Raising a lower bound a few operators at a time: two lone pairs and two unpaired electrons of triplet glycolic acid

Triplet glycolic acid (C₂H₄O₃, SMILES OCC(=O)O, with its heavy atoms numbered from the left). We keep 6 electrons in 7 localized ROHF/6-31G orbitals of the triplet, and freeze the other 34. Filled in the mean field: 1 = p(O4), 2 = p(O5). Half filled: 3 = p′(O4), 4 = sp(C3). Empty: 5 = outer p(O4), 6 = outer π(C3–O5), 7 = outer π′(C3–O5). Outer orbitals lie beyond the valence shells.

Let a_p and b_p remove an up and a down electron from orbital p, and E_pq = a_p†a_q + b_p†b_q. Then H = Σ h_pq E_pq + ½ Σ (pq|rs) (E_pq E_rs − δ_qr E_ps) is defined by these rounded integrals, with h_pq = h_qp and (pq|rs) = (qp|rs) = (rs|pq). Any others are set to zero. That can drop small repulsion integrals, apart from their mean field, which we add to h. With that and the rounding, this H is only a model of the active space. Energies are in millihartree.
h11 = −2790, h22 = −2341, h33 = −2721, h44 = −2118, h55 = −1268, h66 = −1091, h77 = −929, h12 = −21, h13 = 4, h14 = 83, h15 = 379, h16 = 17, h17 = 37, h23 = −4, h24 = −42, h25 = −30, h26 = 194, h27 = −130, h34 = 34, h35 = 3, h36 = 29, h37 = −111, h45 = −154, h46 = 112, h47 = 193, h56 = −47, h57 = −50, h67 = −78
(11|11) = 713, (11|22) = 234, (11|33) = 650, (11|44) = 389, (11|55) = 601, (11|66) = 273, (11|77) = 282, (22|22) = 733, (22|33) = 233, (22|44) = 345, (22|55) = 222, (22|66) = 448, (22|77) = 441, (33|33) = 729, (33|44) = 360, (33|55) = 556, (33|66) = 262, (33|77) = 279, (44|44) = 573, (44|55) = 341, (44|66) = 411, (44|77) = 377, (55|55) = 545, (55|66) = 253, (55|77) = 262, (66|66) = 400, (66|77) = 375, (77|77) = 368
(13|13) = 33, (14|14) = 60, (15|15) = 129, (24|24) = 33, (26|26) = 71, (27|27) = 68, (35|35) = 15, (37|37) = 13, (45|45) = 22, (46|46) = 59, (47|47) = 45, (67|67) = 112
(11|12) = −9, (11|14) = −105, (11|15) = −170, (11|24) = 32, (11|25) = 10, (11|26) = −12, (11|36) = −15, (11|37) = 50, (11|45) = 70, (11|46) = −45, (11|47) = −32, (11|56) = −8, (11|67) = 34, (22|12) = −8, (22|14) = 30, (22|15) = −10, (22|17) = −13, (22|24) = −86, (22|26) = −132, (22|27) = 119, (22|46) = 16, (22|47) = −63, (22|67) = −158, (33|12) = −9, (33|14) = −97, (33|15) = −163, (33|24) = 25, (33|25) = 9, (33|26) = −13, (33|36) = −18, (33|37) = 60, (33|45) = 65, (33|46) = −38, (33|47) = −29, (33|56) = −10, (33|67) = 23, (44|12) = 13, (44|14) = 60, (44|15) = −47, (44|16) = −26, (44|17) = −17, (44|24) = 48, (44|26) = −35, (44|27) = 11, (44|37) = 12, (44|45) = −11, (44|46) = −87, (44|47) = −71, (44|56) = 11, (44|57) = 9, (44|67) = 81, (55|12) = −8, (55|14) = −85, (55|15) = −123, (55|24) = 25, (55|25) = 8, (55|26) = −9, (55|36) = −12, (55|37) = 39, (55|45) = 54, (55|46) = −32, (55|47) = −23, (55|67) = 26, (66|14) = 43, (66|15) = −16, (66|16) = −10, (66|17) = −12, (66|26) = −53, (66|27) = 44, (66|45) = −11, (66|46) = −25, (66|47) = −47, (66|67) = −15, (77|14) = 28, (77|15) = −22, (77|24) = −16, (77|26) = −57, (77|27) = 49, (77|46) = −12, (77|47) = −36, (77|67) = −27
(12|14) = 9, (12|67) = 9, (13|34) = −10, (13|35) = −11, (14|15) = 48, (14|16) = −10, (14|24) = 8, (14|37) = −14, (14|45) = −28, (14|46) = −17, (14|47) = −13, (14|56) = 9, (14|67) = 18, (15|36) = 9, (15|37) = −31, (15|45) = −43, (15|46) = 14, (15|47) = 11, (15|56) = 9, (16|46) = 16, (16|47) = 11, (16|67) = −9, (17|46) = 11, (17|47) = 11, (24|26) = 26, (24|27) = −28, (24|46) = −23, (24|67) = 53, (26|27) = −65, (26|47) = 29, (26|67) = 41, (27|46) = 22, (27|47) = −14, (27|67) = −42, (37|45) = 11, (45|67) = −8, (46|47) = 39, (46|56) = −8, (46|67) = −31

E₀ is the lowest energy of this finite-basis H for 6 electrons with total spin 1. ⟨H⟩ is linear in the moments γ_pq = ⟨E_pq⟩ and Γ(pq|rs) = ⟨E_pq E_rs⟩ − δ_qr γ_ps, the spin-free one- and two-electron reduced density matrices (RDMs). As H is real, we can take the state to be real, with γ_pq = γ_qp and Γ(pq|rs) = Γ(rs|pq) = Γ(qp|sr). Minimizing ⟨H⟩ over all values of the moments that meet a chosen set of necessary conditions is a semidefinite program, and gives a lower bound (the variational 2-RDM method, or bootstrap).

Our operators are the excitations E_pq, the triplet excitations M_pq = √6 b_p†a_q, the singlet pairs S_pq = b_q a_p + b_p a_q, the triplet pairs T_pq = √6 a_q a_p, the hole pairs S† and T†, and c_p = √2 a_p and c†. The square roots only clear fractions. Averaging a state over all directions of its spin leaves γ and Γ unchanged, so we always do so, for trial states too. Then γ and Γ determine the averages of our operators' products. Normal ordering gives
⟨E_pq†E_rs⟩ = δ_pr γ_qs + Γ(qp|rs)
⟨M_pq†M_rs⟩ = 3δ_pr γ_qs − Γ(qp|rs) − 2Γ(qs|rp)
⟨S_pq†S_rs⟩ = Γ(pr|qs) + Γ(ps|qr)
⟨T_pq†T_rs⟩ = Γ(pr|qs) − Γ(ps|qr)
For holes, add 2δ_pq w_rs + 2δ_rs w_pq − δ_ps w_rq − δ_rq w_ps to each Γ(pq|rs), where w = δ − γ.

The N-representability conditions that we impose are:
- Sum rules, two for the number of electrons and one for the total spin: Σ γ_pp = 6, Σ_r Γ(pq|rr) = 5γ_pq and Σ Γ(pq|qp) = −10.
- Box bounds: 0 ≤ γ_pp ≤ 2, 0 ≤ Γ(pp|qq) ≤ 4, and any other γ is within ±1 and Γ within ±2.
- ⟨A†A⟩ ≥ 0 for each single operator A above.
- The square O†O has ⟨O†O⟩ ≥ 0 for every real combination O of the operators in a chosen basis, so that their moment matrix ⟨A†B⟩ is positive semidefinite. It has a block for each type of operator, and the constant 1 counts as type E. Complete blocks give the P (S, T), Q (S†, T†) and G (E, M) conditions.

This H is small enough to diagonalize, so we do that first. To make a trial state, we take the main kets of the exact lowest state, and optimize and round their amplitudes. This trial state, which we don't normalize, gives an upper bound. In its kets, pq creates the singlet pair a_p†b_q† + a_q†b_p†, pp creates a_p†b_p†, and a lone p creates a_p†.
ψ = 200|11 22 3 4⟩ + 15|22 33 1 4⟩ − 10|22 55 3 4⟩ − 6|11 66 3 4⟩ + 6|22 44 3 5⟩ + 5|11 67 3 4⟩ − 5|11 77 3 4⟩ + 4|11 46 2 3⟩ + 4|22 44 1 3⟩ + 4|22 45 1 3⟩ + 4|22 55 1 3⟩ − 3|11 33 2 4⟩ + 3|11 44 3 6⟩ − 3|11 44 3 7⟩ − 2|11 26 3 4⟩ − 2|11 67 2 3⟩ − 2|13 22 4 5⟩ − 2|15 22 4 7⟩ + 2|22 46 1 3⟩ + 2|22 47 1 3⟩ − 2|22 66 1 3⟩ + |14 22 3 6⟩ − |15 22 3 6⟩ − |15 22 3 7⟩ + |22 44 1 7⟩ − |22 44 3 6⟩ − |22 67 1 3⟩ − |22 77 1 3⟩
Its energy is U ≈ −9272.276, and its correlation energy, counted from its first ket, is 21. The orbitals hold 1.98, 1.99, 1.01, 1.00, 0.01, 0.00 and 0.00 electrons, each rounded separately. By the gap we mean U minus the lower bound, and by a gain or loss a rise or fall of the lower bound. We also solve with complete blocks beforehand, and use that bound and E₀ to judge our progress and decide when to stop.

We start with the operators that come nearest to annihilating ψ, those whose ⟨A†A⟩ in ψ is under 0.5 times its average over all states with this number and spin:
Block E: all but the constant, E11, E22, E31, E32, E33, E41, E42, E44, E51, E52, E53, E54, E61, E62, E63, E64, E71, E72, E73 and E74
Block M: all but M31, M32, M33, M34, M41, M42, M43, M44, M51, M52, M53, M54, M61, M62, M63, M64, M71, M72, M73 and M74
Block S: all but S11, S12, S13, S14, S22, S23 and S24
Block S†: all but S35†, S36†, S37†, S45†, S46†, S47†, S55†, S56†, S57†, S66†, S67† and S77†
Block T: all but T12, T13, T14, T23, T24 and T34
Block T†: T12†, T13†, T14†, T15†, T16†, T17†, T23†, T24†, T25†, T26†, T27†
Block c: c5, c6, c7
Block c†: c1†, c2†
The bound is then −12693.

At each step we look for single operators or small groups that would rule out the current minimizer, and shortlist them, mainly by cheap estimates that use ψ. We try each candidate by solving again, and keep the one that raises the bound most per operator. Those that we show or work through are picked afterwards: the winner, and a sample that favours large gains and violations. Choices are made before rounding, and ties or very near ties are broken arbitrarily. Gains, losses and computed bounds follow from the rounded gaps, so a very small gain or loss shows as zero. Moments, matrix entries, weights and other diagnostics are each rounded from unrounded values, so they can disagree in the last digits, or show as zero when small. Numbers are computed in floating point unless they are called proved. Proved bounds are rounded outwards, and the windows between them come from the printed numbers, as do percentages. By the minimizer we mean the optimal moments, taken near their analytic centre if they aren't unique.

In tables, O combines the new operators, and perhaps some already in the basis, so that its square has a negative average at the minimizer.

Steps 1 to 5, showing only what we keep:
step | gap | add | O | ⟨O†O⟩ | in ψ | gain
1 | 3421 | E51 | E14 + E15 + E51 | −6.0 | 1.7 | 809
2 | 2612 | S22 | S22 + 0.9 S66 − 0.9 S67 | −11 | 3.6 | 717
3 | 1895 | E44 | E44 − 0.7 E16 − 0.7 E17 − 0.7 E25 | −7.3 | 1.0 | 655
4 | 1240 | S14 | S14 + 0.8 S67 + 0.8 S77 | −12 | 1.0 | 376
5 | 864 | S24 | S67 + 0.9 S24 | −6.5 | 0.78 | 333

The dual solution is a certificate: it writes ⟨H⟩ as the bound plus nonnegative terms, such as weighted squares. A term's slack is its value in ψ, so the slacks add up to the gap and show where the bound, or ψ, falls short. In a tight certificate, an operator's square can therefore have a large weight only if the operator nearly annihilates ψ. A certificate's split into squares isn't unique, so squares that we quote in different places can come from different splits.

Step 6. The gap is 531. We try 26 candidates, and show 8.
(a) The minimizer has Γ(15|33) = 2 (0.01 in ψ; coefficient −326 in ⟨H⟩, counting every term with this moment), Γ(13|35) = 2 (0.02 in ψ; coefficient −22 in ⟨H⟩), Γ(11|33) = 1.54, Γ(13|31) = −0.77, Γ(33|55) = 0.19 and Γ(35|53) = −0.09. For O = S35 − 0.9 S13,
⟨O†O⟩ = [Γ(33|55) + Γ(35|53)] + 0.81[Γ(11|33) + Γ(13|31)] − 1.8[Γ(13|35) + Γ(15|33)] = 0.10 + 0.62 − 7.20 = −6.48, against 0.75 in ψ.
Adding S13 would constrain Γ(15|33), Γ(14|37) and Γ(13|35), whose box-bound terms have slack 83 + 56 + 44 = 183. It gains 156.
(b) The minimizer has γ33 = 1.36, γ44 = 1.39, γ55 = 0.18, Γ(15|44) = −0.72, Γ(15|51) = 0.06, Γ(33|33) = 0.72, Γ(33|44) = 1.73 and Γ(44|44) = 0.98. For O = E15 − 0.8 E33 + 0.5 E44,
⟨O†O⟩ = [γ55 + Γ(15|51)] + 0.64[γ33 + Γ(33|33)] + 0.25[γ44 + Γ(44|44)] − 1.6Γ(15|33) + Γ(15|44) − 0.8Γ(33|44) = 0.24 + 1.33 + 0.59 − 3.20 − 0.72 − 1.38 = −3.14, against 0.10 in ψ.
Adding E33 would constrain Γ(15|33), whose box-bound term has slack 83. It gains 238.
(c) The minimizer has Γ(14|37) = 2 (0.00 in ψ; coefficient −28 in ⟨H⟩) and γ33 = 1.36 (1.01 in ψ). For A = T13† and B = T47†,
⟨A†A⟩ = 6 − 3γ11 − 3γ33 + Γ(11|33) − Γ(13|31) = 0.04
⟨A†B⟩ = Γ(14|37) − Γ(17|34) = 2.07, ⟨B†B⟩ = 6 − 3γ44 − 3γ77 + Γ(44|77) − Γ(47|74) = 1.60
So O = A − 0.7B has ⟨O†O⟩ = −2.1, against 1.5 in ψ.
Adding T47† would constrain Γ(14|37), whose box-bound term has slack 56. It gains 58.
Gains from other candidates: E11 → 208; M31 → 86; M33 → 68; M41 → 195; S35† → 79.
We keep E33, which counts the electrons in p′(O4). To see why E44 and E33 go together, note that E44|11 22 3 4⟩ = E33|11 22 3 4⟩. So this ket of ψ is annihilated by E44 − E33. Its square averages to 0.009 in ψ, against 1.0 for E44 alone. The new certificate has E33 in the square of E14 − 0.68 E33 + 0.67 E44 + 0.6 E15 + 0.45 E51 + …, with weight 90, and its cross terms with E33 supply −129 of the coefficient −326 of Γ(15|33) in ⟨H⟩.

Step 7. The gap is 293.1. We try 24 candidates, and show 11.
Terms with most slack, taking at most one from each block: 28(2 − Γ(14|37)) has 56; 22(2 + Γ(37|45)) has 44; 22(2 − Γ(13|35)) has 44.
The off-diagonal moments that lower the minimizer's energy most, relative to ψ, are Γ(26|47) = −2 (−0.01 in ψ; coefficient 58 in ⟨H⟩), Γ(14|37) = 2 (0.00 in ψ; coefficient −28 in ⟨H⟩), γ15 = −0.06 (0.01 in ψ; coefficient 758 in ⟨H⟩) and Γ(14|15) = −0.52 (−0.03 in ψ; coefficient 96 in ⟨H⟩).
The minimizer has Γ(13|35) = 2 (0.02 in ψ; coefficient −22 in ⟨H⟩), γ33 = 1.20, γ55 = 0.04, Γ(11|55) = 0.00, Γ(15|33) = −0.04, Γ(15|51) = 0.00 and Γ(33|33) = 0.41. For O = M15 + 0.8 M33,
⟨O†O⟩ = [3γ55 − 2Γ(11|55) − Γ(15|51)] + 0.64[3γ33 − 3Γ(33|33)] − 1.6[2Γ(13|35) + Γ(15|33)] = 0.12 + 1.52 − 6.34 = −4.70, against 1.8 in ψ.
Adding M33 would constrain Γ(13|35), whose box-bound term has slack 44. It gains 40.1.
Other candidates:
add | O | ⟨O†O⟩ | in ψ | gain
E41 | E16 − 0.8 E41 | −2.6 | 0.63 | 118.5
E53 | E47 − 0.8 E53 | −2.4 | 0.64 | 75.0
E62 | E47 + 0.6 E62 | −1.7 | 0.71 | 26.6
E73 | E45 + 0.7 E73 | −2.2 | 0.50 | 100.7
M41 | M16 + 0.8 M41 | −7.9 | 1.9 | 102.2
M61 | M14 + 0.7 M61 | −5.6 | 2.9 | 32.8
S11 | S46 − 0.7 S11 | −4.1 | 1.9 | 65.0
S13 | S47 − 0.8 S13 | −2.6 | 0.63 | 95.8
S47† | S13† − 0.8 S47† | −2.6 | 0.63 | 56.1
T34 | T57 − 0.8 T34 | −4.9 | 1.3 | 40.6
We keep E41, which moves an electron from p(O4) to sp(C3).

Step 8. The gap is 174.6. We try 24 candidates, and show 8.
Terms with most slack: 22(2 + Γ(37|45)) has 44; 22(2 − Γ(13|35)) has 44; 14(2 + Γ(26|47)) has 28.
Off the diagonal, the energy is lowered most by Γ(26|47) = −2 (−0.01 in ψ; coefficient 58 in ⟨H⟩), γ15 = −0.06 (0.01 in ψ; coefficient 758 in ⟨H⟩) and Γ(37|45) = −2 (0.00 in ψ; coefficient 22 in ⟨H⟩).
The minimizer has Γ(37|45) = −2 (0.00 in ψ; coefficient 22 in ⟨H⟩), Γ(35|47) = 2.00 (0.00 in ψ; coefficient 0 in ⟨H⟩), Γ(33|44) = 1.16, Γ(34|43) = −0.98, Γ(55|77) = 0.03 and Γ(57|75) = −0.02. For O = T57 − 0.8 T34,
⟨O†O⟩ = [Γ(55|77) − Γ(57|75)] + 0.64[Γ(33|44) − Γ(34|43)] − 1.6[Γ(35|47) − Γ(37|45)] = 0.05 + 1.37 − 6.40 = −4.98, against 1.3 in ψ.
Adding T34 would constrain Γ(37|45), whose box-bound term has slack 44. It gains 40.8.
Other candidates:
add | O | ⟨O†O⟩ | in ψ | gain
E53 | E47 − 0.8 E53 | −2.4 | 0.64 | 77.7
E62 | E47 + 0.6 E62 | −1.7 | 0.71 | 27.5
E74 | E35 − 0.8 E74 | −2.6 | 0.64 | 67.7
M33 | M15 + 0.7 M33 | −4.3 | 1.4 | 40.2
M72 | M46 − 0.3 M72 | −0.64 | 0.53 | 24.1
M74 | M35 − 0.5 M74 | −1.2 | 0.76 | 57.1
S35† | S13† − 0.8 S35† | −2.8 | 0.60 | 44.9
We keep E53, which moves an electron from p′(O4) to outer p(O4). The new certificate has E53 in the square of E13 + E47 − 0.74 E55 − 0.54 E53 + …, with weight 21, and its cross terms with E53 supply all of the coefficient −22 of Γ(13|35) in ⟨H⟩.

Step 9. The gap is 96.9. We try 24 candidates.
Slack in each block or other part of the certificate, leaving out any that rounds to zero: box bounds 28, E 36, M 2, S 23, S† 5, T 1, T† 2.
Terms with most slack: 14(2 + Γ(26|47)) has 28; the square of E15 − 0.52 E37 − 0.39 E45 + 0.27 E51 + … with weight 228 has 23.
As a check, we then solve for each operator not yet in block E, with these gains: the constant → 3.4; E11 → 7.6; E22 → 7.8; E31 → 4.6; E32 → 0.4; E42 → 1.0; E52 → 0.0; E54 → 7.2; E61 → 0.7; E62 → 27.5; E63 → 2.7; E64 → 28.0; E71 → 0.1; E72 → 26.6; E73 → 9.8; E74 → 27.0.
And for each not yet in block M: M31 → 2.4; M32 → 0.2; M33 → 3.2; M34 → 0.1; M41 → 1.0; M42 → 1.0; M43 → 0.2; M44 → 0.7; M51 → 1.7; M52 → 0.0; M53 → 3.8; M54 → 0.1; M61 → 0.2; M62 → 21.4; M63 → 0.0; M64 → 23.5; M71 → 0.1; M72 → 23.7; M73 → 0.0; M74 → 21.3.
The best of these is also the best of our candidates. We keep E64, which moves an electron from sp(C3) to outer π(C3–O5).

If a square averages to −v at the minimizer, forcing it up to zero should raise the bound by about kv²/2, where k is its stiffness. A new operator often gains more than that, since it allows other squares too. One extra solve gives the stiffness of every square: 1/k = gᵀ(∇²Φ)⁻¹g, where g is the gradient of that average with respect to the independent moments, and Φ = −μ Σ log det is the interior-point solver's barrier, summed over the blocks and scalar inequalities, at the central path's point with μ = gap/200. These estimates can be a poor guide, so we leave them out at steps where box bounds account for much of the gap.

Step 10. The gap is 68.9. We try 28 candidates, and show 11.
(a) The minimizer has Γ(13|35) = 0.51 (0.02 in ψ; coefficient −22 in ⟨H⟩), Γ(11|33) = 1.95, Γ(13|31) = −0.97, Γ(15|33) = −0.02, Γ(33|55) = 0.03 and Γ(35|53) = −0.03. For O = S35 − 0.4 S13,
⟨O†O⟩ = [Γ(33|55) + Γ(35|53)] + 0.16[Γ(11|33) + Γ(13|31)] − 0.8[Γ(13|35) + Γ(15|33)] = 0.00 + 0.16 − 0.39 = −0.23, against 0.14 in ψ.
Adding S13 would give the enlarged matrix the lowest eigenvalue −0.34, whose eigenvector's square has stiffness 22, which suggests a gain of 1.3. It gains 9.3.
(b) The minimizer has Γ(22|33) = 2.50 (2.00 in ψ) and Γ(15|22) = −0.19 (0.02 in ψ; coefficient −20 in ⟨H⟩). For A = E22, B = E15, C = E33 and D = E11,
⟨A†A⟩ = γ22 + Γ(22|22) = 3.67
⟨A†B⟩ = Γ(15|22) = −0.19, ⟨B†B⟩ = γ55 + Γ(15|51) = 0.04
⟨A†C⟩ = Γ(22|33) = 2.50, ⟨B†C⟩ = Γ(15|33) = −0.02, ⟨C†C⟩ = γ33 + Γ(33|33) = 1.82
⟨A†D⟩ = Γ(11|22) = 3.28, ⟨B†D⟩ = γ15 + Γ(11|15) = −0.09, ⟨C†D⟩ = Γ(11|33) = 1.95, ⟨D†D⟩ = γ11 + Γ(11|11) = 3.11
So O = A + 0.8B − 0.7C − 0.6D has ⟨O†O⟩ = −0.29, against 0.035 in ψ.
Adding E11 and E22 would give eigenvalue −0.22 and stiffness 400, so we expect 10. They gain 35.7, and separately they gain 8.2 and 8.3.
(c) The minimizer has Γ(33|33) = 0.55 (0.01 in ψ), γ33 = 1.27, γ55 = 0.04, Γ(11|55) = 0.01 and Γ(15|51) = 0.00. For O = M15 + 0.4 M33,
⟨O†O⟩ = [3γ55 − 2Γ(11|55) − Γ(15|51)] + 0.16[3γ33 − 3Γ(33|33)] − 0.8[2Γ(13|35) + Γ(15|33)] = 0.10 + 0.35 − 0.80 = −0.35, against 0.46 in ψ.
Adding M33 would give eigenvalue −0.36 and stiffness 4.0, so we expect 0.3. It gains 3.4.
Gains from other candidates: E11 → 8.2; E11, E22 and E54 → 38.9; E11, E22 and E73 → 42.8; E22 → 8.3; E54 → 6.7; M53 → 4.0; S35† → 8.0; S45† → 2.2.
We keep E11 and E22. Note that E11|11 22 3 4⟩ = E22|11 22 3 4⟩. So this ket of ψ is annihilated by E11 − E22. Its square averages to 0.036 in ψ, against 4.0 for E11 alone. The new certificate has E22 in the square of E22 − 0.76 E11 − 0.58 E33 + 0.57 E77 + …, with weight 132.

Step 11. The gap is 33.2. We try 29 candidates, and show 10.
Slack by part: E 20.9, M 1.4, S 7.3, S† 2.0, T 1.6.
Terms with most slack: the square of E15 − 0.53 E37 − 0.41 E45 + 0.21 E22 + … with weight 337 has 12; the square of S67 − 0.5 S77 − 0.5 S66 + 0.41 S47 + … with weight 294 has 4.1.
Off the diagonal, the energy is lowered most by γ26 = −0.04 (0.00 in ψ; coefficient 388 in ⟨H⟩), Γ(15|15) = −0.19 (−0.10 in ψ; coefficient 129 in ⟨H⟩), Γ(15|37) = 0.20 (0.02 in ψ; coefficient −62 in ⟨H⟩) and Γ(11|14) = 0.07 (0.02 in ψ; coefficient −210 in ⟨H⟩).
The minimizer has Γ(13|35) = 0.221 (0.02 in ψ; coefficient −22 in ⟨H⟩), γ33 = 1.08, γ55 = 0.014, Γ(11|55) = 0.013, Γ(15|33) = −0.01, Γ(15|51) = 0.009 and Γ(33|33) = 0.15. For O = M15 + 0.2 M33,
⟨O†O⟩ = [3γ55 − 2Γ(11|55) − Γ(15|51)] + 0.04[3γ33 − 3Γ(33|33)] − 0.4[2Γ(13|35) + Γ(15|33)] = 0.007 + 0.112 − 0.173 = −0.054, against 0.12 in ψ.
Adding M33 would give eigenvalue −0.082 and stiffness 9.3, so we expect less than 0.1. It gains 1.5.
Other candidates:
add | lowest eigenvector of the enlarged matrix | eigenvalue −v | eigenvector's square in ψ | k | kv²/2 | gain
E54 | 0.7 E37 − 0.4 E14 − 0.3 E17 + 0.2 E54 + … | −0.034 | 0.051 | 210 | 0.1 | 3.2
E73 | 0.8 E15 − 0.5 E45 − 0.2 E73 + 0.09 E41 + … | −0.050 | 0.043 | 790 | 1.0 | 7.1
M41 | 0.7 M15 − 0.5 M45 − 0.4 M16 − 0.09 M41 + … | −0.021 | 0.024 | 300 | 0.1 | 0.8
M51 | 0.9 M15 − 0.3 M45 − 0.2 M37 − 0.1 M51 + … | −0.067 | 0.032 | 220 | 0.5 | 3.9
S13 | 0.6 S35 + 0.6 S57 − 0.4 S56 − 0.3 S13 + … | −0.11 | 0.068 | 18 | 0.1 | 4.1
S46† | 0.6 S22† − 0.5 S11† − 0.4 S24† + 0.1 S46† + … | −0.015 | 0.015 | 990 | 0.1 | 0.7
S55† | 0.9 S11† − 0.3 S14† + 0.2 S44† + 0.09 S55† + … | −0.035 | 0.013 | 2400 | 1.5 | 1.3
T14 | 0.6 T57 − 0.5 T45 + 0.4 T15 + 0.07 T14 + … | −0.012 | 0.010 | 3100 | 0.2 | 0.6
T24 | 0.8 T67 − 0.4 T46 − 0.3 T47 + 0.09 T24 + … | −0.018 | 0.022 | 730 | 0.1 | 0.5
We keep E73, which moves an electron from p′(O4) to outer π′(C3–O5).

Step 12. The gap is 26.06. We try 29 candidates, and show 12.
(a) The minimizer has Γ(11|11) = 1.842 (1.98 in ψ), γ11 = 1.918, γ55 = 0.02, Γ(15|15) = −0.22 and Γ(55|55) = 0.00. For O = S11† + 0.1 S55†,
⟨O†O⟩ = [4 − 4γ11 + 2Γ(11|11)] + 0.01[4 − 4γ55 + 2Γ(55|55)] + 0.4Γ(15|15) = 0.012 + 0.039 − 0.088 = −0.037, against 0.014 in ψ.
Adding S55† would give eigenvalue −0.045 and stiffness 2400, so we expect 2.4. It gains 1.92.
(b) The minimizer has Γ(55|55) = 0.005. For O = S55 + 0.1 S11,
⟨O†O⟩ = 2Γ(55|55) + 0.02Γ(11|11) + 0.4Γ(15|15) = 0.010 + 0.037 − 0.088 = −0.041, against 0.012 in ψ.
Adding S11 would give eigenvalue −0.061 and stiffness 640, so we expect 1.2. It gains 6.06.
Gains from other candidates: E31 → 1.15; E54 → 1.99; M33 → 1.67; M33 and M51 → 7.22; M44 → 0.41; M51 → 5.02; M64 → 0.08; S13 → 1.46; S35† → 1.65; T34† and T35† → 0.00.
We keep S11, which takes a singlet pair from p(O4). Note that S55|22 55 3 4⟩ = S11|11 22 3 4⟩. These kets have amplitudes −10 and 200 in ψ, so they cancel in S55 + 0.05 S11. Its square averages to 0.0016 in ψ, against 0.011 for S55 alone. The new certificate has S11 in the square of S55 + 0.61 S45 − 0.14 S46 + 0.08 S11 + …, with weight 207, and its cross terms with S11 supply 69 of the coefficient 129 of Γ(15|15) in ⟨H⟩.

Step 13. The gap is 20.00. We try 29 candidates, and show 10.
Slack by part: E 11.6, M 0.9, S 4.9, S† 2.1, T 0.5.
add | eigenvector | −v | in ψ | k | kv²/2 | gain
E31 | 0.9 E35 − 0.3 E31 − 0.2 E21 − 0.2 E37 + … | −0.067 | 0.053 | 120 | 0.27 | 1.39
M33 | 0.9 M15 + 0.3 M23 + 0.2 M33 − 0.1 M17 + … | −0.090 | 0.10 | 6.5 | 0.03 | 1.11
M51 | 0.9 M15 − 0.3 M45 + 0.2 M36 − 0.07 M51 + … | −0.015 | 0.0089 | 310 | 0.03 | 0.59
M74 | 0.7 M17 − 0.5 M15 − 0.3 M27 − 0.03 M74 + … | −0.0028 | 0.011 | 2000 | 0.01 | 0.05
S13 | 0.8 S35 − 0.5 S56 − 0.3 S13 − 0.2 S37 + … | −0.078 | 0.056 | 23 | 0.07 | 1.90
S35† | 0.9 S13† − 0.3 S35† − 0.2 S25† + 0.1 S15† + … | −0.073 | 0.060 | 110 | 0.29 | 1.82
S45† | 0.8 S14† − 0.4 S11† + 0.3 S44† − 0.1 S45† + … | −0.022 | 0.014 | 1900 | 0.46 | 0.56
S47† | 0.7 S22† + 0.5 S14† − 0.3 S11† − 0.1 S47† + … | −0.014 | 0.018 | 370 | 0.04 | 0.38
S55† | 0.9 S11† + 0.2 S44† − 0.2 S14† + 0.06 S55† + … | −0.015 | 0.0050 | 6300 | 0.71 | 0.52
T14 | 0.6 T45 − 0.5 T57 + 0.4 T47 − 0.09 T14 + … | −0.022 | 0.021 | 2400 | 0.58 | 1.11
We keep S13, which takes a singlet pair from p(O4) and p′(O4).

Step 14. The gap is 18.10. We try 25 candidates, and show 8.
add | eigenvector | −v | in ψ | k | kv²/2 | gain
E54 | 0.8 E14 + 0.4 E17 + 0.3 E44 − 0.2 E54 + … | −0.031 | 0.027 | 620 | 0.30 | 2.14
E63 | 0.8 E15 + 0.4 E17 + 0.2 E67 + 0.1 E63 + … | −0.0088 | 0.016 | 200 | 0.01 | 0.69
M34 | 0.6 M55 + 0.3 M15 + 0.3 M27 + 0.04 M34 + … | −0.0017 | 0.0090 | 2200 | <0.01 | 0.05
M44 | 0.7 M15 + 0.3 M17 + 0.3 M26 + 0.1 M44 + … | −0.026 | 0.032 | 960 | 0.32 | 0.79
S45† | 0.8 S14† − 0.4 S11† + 0.4 S44† − 0.2 S45† + … | −0.031 | 0.022 | 1400 | 0.67 | 0.79
S55† | 0.9 S11† + 0.2 S44† − 0.2 S14† + 0.07 S55† + … | −0.016 | 0.0054 | 6600 | 0.84 | 0.57
S66† | 0.9 S22† − 0.4 S26† + 0.2 S44† + 0.05 S66† + … | −0.010 | 0.010 | 360 | 0.02 | 0.63
T14 | 0.7 T45 − 0.5 T57 − 0.3 T15 − 0.1 T14 + … | −0.030 | 0.028 | 2000 | 0.90 | 1.58
We keep E54, which moves an electron from sp(C3) to outer p(O4).

Step 15. The gap is 15.96. We try 30 candidates, and show 8.
add | eigenvector | −v | in ψ | k | kv²/2 | gain
E62 | 0.6 E47 + 0.5 E26 − 0.4 E27 + 0.09 E62 + … | −0.013 | 0.012 | 680 | 0.06 | 1.21
E74 | 0.6 E26 + 0.5 E15 − 0.3 E14 + 0.1 E74 + … | −0.019 | 0.024 | 2100 | 0.38 | 0.90
M41 | 0.5 M45 − 0.5 M15 + 0.4 M47 + 0.07 M41 + … | −0.013 | 0.016 | 20 | <0.01 | 0.52
M44 | 0.7 M17 + 0.4 M15 + 0.4 M26 + 0.08 M44 + … | −0.011 | 0.013 | 1300 | 0.08 | 0.17
M54 | 0.8 M17 + 0.4 M55 − 0.2 M57 − 0.04 M54 + … | −0.0037 | 0.0061 | 3200 | 0.02 | 0.07
S46† | 0.6 S22† − 0.5 S24† − 0.5 S11† + 0.1 S46† + … | −0.016 | 0.016 | 94 | 0.01 | 0.71
S55† | S11† + 0.2 S44† − 0.2 S14† + 0.06 S55† + … | −0.014 | 0.0047 | 6300 | 0.62 | 0.51
T14 | 0.6 T57 − 0.5 T47 − 0.4 T45 + 0.06 T14 + … | −0.011 | 0.011 | 4400 | 0.27 | 0.45
We keep E62, which moves an electron from p(O5) to outer π(C3–O5).

Step 16. The gap is 14.75. We try 30 candidates, and show 7.
Terms with most slack: the square of E15 − 0.37 E45 + 0.37 E22 + 0.36 E14 + … with weight 239 has 2.1; the square of S67 − 0.56 S77 − 0.49 S66 + 0.45 S47 + … with weight 323 has 1.9.
Off the diagonal, the energy is lowered most by γ15 = −0.008 (0.009 in ψ; coefficient 758 in ⟨H⟩), Γ(11|37) = −0.07 (0.00 in ψ; coefficient 100 in ⟨H⟩), Γ(11|14) = 0.054 (0.020 in ψ; coefficient −210 in ⟨H⟩) and Γ(14|33) = 0.06 (0.02 in ψ; coefficient −194 in ⟨H⟩).
add | eigenvector | −v | in ψ | k | kv²/2 | gain
E72 | 0.5 E26 − 0.5 E27 + 0.4 E24 − 0.05 E72 + … | −0.0053 | 0.0042 | 2000 | 0.03 | 0.85
M44 | 0.7 M17 + 0.4 M15 + 0.4 M26 + 0.08 M44 + … | −0.011 | 0.015 | 1300 | 0.08 | 0.16
M64 | 0.8 M17 − 0.2 M57 − 0.2 M47 − 0.03 M64 + … | −0.0017 | 0.0040 | 4000 | 0.01 | 0.03
S46† | 0.6 S22† − 0.5 S24† − 0.4 S11† + 0.1 S46† + … | −0.014 | 0.015 | 95 | 0.01 | 0.57
S47† | 0.7 S22† + 0.4 S14† + 0.3 S13† − 0.1 S47† + … | −0.016 | 0.019 | 1400 | 0.18 | 0.42
S55† | S11† − 0.2 S14† + 0.2 S44† + 0.06 S55† + … | −0.014 | 0.0047 | 5900 | 0.58 | 0.49
T14 | 0.6 T57 − 0.5 T47 − 0.4 T45 + 0.06 T14 + … | −0.011 | 0.011 | 4600 | 0.28 | 0.48
We keep E72, which moves an electron from p(O5) to outer π′(C3–O5).

Step 17. The gap is 13.90. We try 30 candidates, and show 8.
Slack by part: E 7.3, M 0.9, S 3.8, S† 1.5, T 0.4.
add | eigenvector | −v | in ψ | k | kv²/2 | gain
E42 | 0.6 E46 + 0.5 E27 − 0.5 E26 − 0.1 E42 + … | −0.0084 | 0.0069 | 230 | 0.01 | 0.83
E63 | 0.9 E15 + 0.3 E67 + 0.2 E17 + 0.09 E63 + … | −0.0082 | 0.012 | 600 | 0.02 | 0.62
M44 | 0.6 M17 + 0.4 M26 + 0.4 M15 + 0.09 M44 + … | −0.012 | 0.015 | 1400 | 0.10 | 0.22
M53 | 0.7 M17 − 0.4 M16 + 0.3 M55 + 0.05 M53 + … | −0.0055 | 0.011 | 1500 | 0.02 | 0.06
S46† | 0.6 S22† − 0.5 S24† − 0.4 S11† + 0.1 S46† + … | −0.015 | 0.015 | 33 | <0.01 | 0.41
S47† | 0.8 S22† + 0.4 S14† + 0.3 S44† − 0.1 S47† + … | −0.015 | 0.018 | 74 | 0.01 | 0.33
S55† | S11† − 0.1 S14† + 0.1 S44† + 0.06 S55† + … | −0.014 | 0.0046 | 4900 | 0.48 | 0.46
T14 | 0.5 T57 − 0.5 T47 − 0.4 T46 + 0.06 T14 + … | −0.010 | 0.011 | 4800 | 0.24 | 0.47
We keep E42, which moves an electron from p(O5) to sp(C3).

Step 18. The gap is 13.07. We try 29 candidates, and show 6.
add | eigenvector | −v | in ψ | k | kv²/2 | gain
E63 | 0.9 E15 + 0.3 E67 + 0.2 E17 + 0.09 E63 + … | −0.0082 | 0.011 | 3600 | 0.12 | 0.64
E74 | 0.6 E15 − 0.5 E14 − 0.3 E34 + 0.09 E74 + … | −0.0086 | 0.011 | 6500 | 0.24 | 0.61
M41 | 0.5 M15 − 0.5 M45 − 0.4 M47 − 0.07 M41 + … | −0.011 | 0.015 | 2200 | 0.13 | 0.48
M42 | 0.6 M46 − 0.4 M67 + 0.3 M47 + 0.03 M42 + … | −0.0019 | 0.0044 | 8200 | 0.01 | 0.12
S45†, S55† | 0.9 S11† − 0.3 S14† + 0.2 S44† + 0.1 S45† + … | −0.024 | 0.0029 | 4100 | 1.2 | 0.89
S55† | S11† + 0.2 S44† − 0.1 S14† + 0.06 S55† + … | −0.014 | 0.0046 | 5800 | 0.57 | 0.49
We keep E63, which moves an electron from p′(O4) to outer π(C3–O5).

Step 19. The gap is 12.43. We try 29 candidates, and show 6.
add | eigenvector | −v | in ψ | k | kv²/2 | gain
E74 | 0.6 E15 − 0.5 E14 − 0.3 E34 + 0.1 E74 + … | −0.0090 | 0.012 | 6400 | 0.26 | 0.66
M41 | 0.5 M15 − 0.5 M45 − 0.4 M47 − 0.07 M41 + … | −0.011 | 0.014 | 2300 | 0.14 | 0.53
M44 | 0.6 M17 + 0.5 M15 + 0.4 M26 + 0.08 M44 + … | −0.012 | 0.015 | 1600 | 0.12 | 0.28
M63 | 0.7 M67 + 0.4 M76 − 0.4 M46 + 0.03 M63 + … | −0.0019 | 0.0031 | 25000 | 0.05 | 0.20
S45†, S55† | 0.9 S11† − 0.3 S14† + 0.2 S44† + 0.1 S45† + … | −0.024 | 0.0029 | 4300 | 1.2 | 0.89
S55† | S11† + 0.2 S44† − 0.1 S14† + 0.06 S55† + … | −0.014 | 0.0047 | 6100 | 0.60 | 0.49
We keep E74, which moves an electron from sp(C3) to outer π′(C3–O5).

Step 20. The gap is 11.77. We try 29 candidates, and show 9.
add | eigenvector | −v | in ψ | k | kv²/2 | gain
M33, M41, M44, M51 | 0.9 M15 − 0.2 M45 + 0.2 M17 + 0.1 M23 + … | −0.034 | 0.012 | 24 | 0.01 | 2.24
M33, M51 | 0.9 M15 + 0.1 M23 + 0.1 M17 − 0.1 M13 + … | −0.024 | 0.013 | 22 | 0.01 | 0.95
M41 | 0.5 M45 − 0.5 M15 + 0.3 M16 + 0.06 M41 + … | −0.0085 | 0.013 | 2600 | 0.09 | 0.46
M44, M51 | 0.9 M15 + 0.3 M16 + 0.3 M17 + 0.2 M26 + … | −0.025 | 0.011 | 12 | <0.01 | 1.04
M51 | 0.9 M15 + 0.2 M17 + 0.1 M25 − 0.06 M51 + … | −0.014 | 0.0066 | 410 | 0.04 | 0.51
S23 | 0.5 S27 − 0.4 S55 − 0.4 S77 + 0.05 S23 + … | −0.0021 | 0.0054 | 4000 | 0.01 | 0.06
S45†, S46†, S55† | 0.9 S11† − 0.2 S14† + 0.2 S44† + 0.1 S24† + … | −0.026 | 0.0046 | 3200 | 1.1 | 1.22
S55† | S11† + 0.2 S44† + 0.1 S12† + 0.06 S55† + … | −0.015 | 0.0047 | 5600 | 0.63 | 0.54
T13 | 0.7 T35 + 0.4 T57 − 0.4 T17 − 0.05 T13 + … | −0.0078 | 0.014 | 3900 | 0.12 | 0.21
We keep M33, M41, M44 and M51. Note that M15|22 55 3 4⟩ = −M51|11 22 3 4⟩. These kets have amplitudes −10 and 200 in ψ, so they cancel in M15 − 0.05 M51. Its square averages to 0.0058 in ψ, against 0.020 for M15 alone. The new certificate has M51 in the square of M15 − 0.38 M45 − 0.24 M55 − 0.06 M51 + …, with weight 105, and its cross terms with M51 supply 39 of the coefficient 129 of Γ(15|15) in ⟨H⟩.

Step 21. The gap is 9.53. We try 31 candidates, and show 10.
Slack by part: E 4.7, M 1.3, S 1.9, S† 1.2, T 0.4.
Terms with most slack: the square of E15 − 0.33 E45 + 0.32 E14 − 0.28 E11 + … with weight 380 has 1.3; the square of S67 − 0.47 S77 − 0.43 S66 − 0.4 S46 + … with weight 305 has 0.7; the square of M15 − 0.45 M45 − 0.32 M55 + 0.32 M67 + … with weight 89 has 0.6.
Off the diagonal, the energy is lowered most by γ26 = −0.015 (0.000 in ψ; coefficient 388 in ⟨H⟩), Γ(14|33) = 0.051 (0.021 in ψ; coefficient −194 in ⟨H⟩), Γ(11|14) = 0.046 (0.020 in ψ; coefficient −210 in ⟨H⟩) and Γ(11|37) = −0.05 (0.00 in ψ; coefficient 100 in ⟨H⟩).
add | eigenvector | −v | in ψ | k | kv²/2 | gain
E31 | 0.7 E35 + 0.3 E25 + 0.3 E11 − 0.1 E31 + … | −0.0059 | 0.0069 | 1600 | 0.03 | 0.26
M42, M62, M72 | 0.8 M26 − 0.5 M27 − 0.3 M15 + 0.2 M47 + … | −0.017 | 0.0084 | 1100 | 0.16 | 0.94
M54 | 0.9 M15 − 0.2 M45 − 0.2 M17 + 0.03 M54 + … | −0.0022 | 0.0033 | 26000 | 0.06 | 0.19
M62 | 0.7 M26 + 0.4 M46 − 0.3 M15 − 0.05 M62 + … | −0.0079 | 0.010 | 770 | 0.02 | 0.24
M64 | 0.5 M26 + 0.5 M17 + 0.4 M16 − 0.03 M64 + … | −0.0021 | 0.0051 | 9200 | 0.02 | 0.11
S46† | 0.5 S24† − 0.5 S22† + 0.5 S11† − 0.1 S46† + … | −0.011 | 0.012 | 4000 | 0.24 | 0.33
S46†, S47†, S67† | 0.8 S22† − 0.4 S24† − 0.3 S11† + 0.2 S13† + … | −0.018 | 0.010 | 4200 | 0.68 | 0.92
S46†, S66†, S67† | 0.9 S22† − 0.3 S24† − 0.2 S11† − 0.1 S14† + … | −0.018 | 0.0060 | 5900 | 1.0 | 1.14
S47† | 0.7 S22† + 0.6 S13† − 0.2 S33† − 0.07 S47† + … | −0.0048 | 0.010 | 9700 | 0.11 | 0.18
T14 | 0.7 T46 + 0.4 T47 − 0.4 T57 − 0.03 T14 + … | −0.0019 | 0.0028 | 13000 | 0.02 | 0.09
We keep S46†, S66† and S67†.

With 27 operators added, the bound is −9280.67 and the gap is 8.39. We stop here to keep the program small.

To judge what completing one block would gain, we can add up kv²/2 over the negative eigenvectors that it would have at the last minimizer:
block | lowest eigenvalue | Σ kv²/2 | gain
E | −0.0066 | 0.02 | 0.51
M | −0.013 | 0.01 | 1.35
S | −0.0017 | <0.01 | 0.03
S† | −0.017 | 0.16 | 1.25
T | −0.0031 | 0.15 | 0.41
T† | 0.0041 | 0 | 0.00
Completing every block, which gives all of P, Q and G, would leave a gap of 5.51. Adding the T1 and T2 conditions as well, ⟨O†O + OO†⟩ ≥ 0 for every cubic O, would leave 1.571.

To see which of the first 18 choices still matter, we take each out of the final basis in turn:
operators | gain when added | loss if removed now
E51 | 809 | 5.77
S22 | 717 | 3.26
E44 | 655 | 6.27
S14 | 376 | 2.76
S24 | 333 | 1.69
E33 | 238 | 16.40
E41 | 118.5 | 1.55
E53 | 77.7 | 0.11
E64 | 28.0 | 1.17
E11, E22 | 35.7 | 17.19
E73 | 7.1 | 4.83
S11 | 6.06 | 0.49
S13 | 1.90 | 0.25
E54 | 2.14 | 1.21
E62 | 1.21 | 0.88
E72 | 0.85 | 0.73
E42 | 0.83 | 0.52
E63 | 0.64 | 0.93

The sum-of-squares certificate for the conditions that we chose, rounded to rational numbers and verified in exact arithmetic, proves E₀ ≥ −9280.68. These are some of its main squares:
weight | operator | slack
515 | E15 − 0.29 E45 − 0.15 E11 + 0.15 E66 + … | 1.1
385 | S67 − 0.38 S46 − 0.23 S77 + 0.05 S44 + … | 0.3
206 | E27 − 0.89 E26 + 0.25 E46 − 0.25 E47 + … | 0.4
155 | S47 + 0.62 S46 − 0.54 S66 − 0.4 S77 + … | 0.2
115 | M15 − 0.37 M45 − 0.22 M55 + 0.1 M56 + … | 0.6
108 | E22 − 0.77 E11 − 0.61 E55 + 0.55 E14 + … | 0.6
Since E15 takes an electron from the nearly empty outer p(O4), it nearly annihilates ψ, and its square averages to only 0.0069 there.

With the trial state, we have proved −9280.68 ≤ E₀ ≤ −9272.27, a window of 8.41, or 40% of ψ's correlation energy. Our earlier diagonalization gave E₀ ≈ −9273.01, so the lower bound is off by 7.67 and the upper by 0.74.